Bounds at every coupling for a Coulomb-plus-linear potential in three dimensions

A particle in three dimensions has H = −∇² + V with V = −1/r + gr (ħ²/2m = 1). E₀ is its lowest energy with angular momentum ℓ = 2. Enclose E₀ for every g > 0 between two values of a single function.

Bounds are rounded outwards (lower ones down, upper ones up). Percentage gaps come from the rounded numbers as printed.

Writing ψ = r²Yf(r), with Y a spherical harmonic, makes f a radial function in 7 dimensions, with ∇²f = f″ + 6f′/r and weight r⁶.

With s = 1/⟨1/r⟩, the square ‖f′ + af‖² ≥ 0 at the best a puts the kinetic energy at or above 9/s², and ⟨r⟩ ≥ s. So E₀ ≥ ε(g), the minimum of Φ(s) = gs − 1/s + 9/s². Setting Φ′ = 0 gives
  g = 18/s³ − 1/s² and ε = 27/s² − 2/s
which is the global minimum, as Φ(t) − ε = (t − s)²[9/s² + gt]/t².

The state f = e^(−ar) with a = 3/s saturates the first inequality, but has ⟨r⟩ = 7/(2a) = 7s/6. So ε(g) ≤ E₀ ≤ ε(7g/6), and as g → ∞ the ratio of the bounds tends to (7/6)^(2/3) ≈ 1.11. At g = 1/10, 1 and 10, Φ is least near s = 5.058, 2.494 and 1.189, and at 7/6 times those couplings near 4.833, 2.375 and 1.131.

At three couplings, the last bounds on E₀ and their gap as a share of the kinetic energy are
g | lower | upper | numerical (uncertified) | kinetic energy (uncertified) | gap
1/10 | 0.659 | 0.743 | 0.725 | 0.376 | 22%
1 | 3.53 | 3.95 | 3.85 | 1.56 | 27%
10 | 17.41 | 19.35 | 18.87 | 6.86 | 28%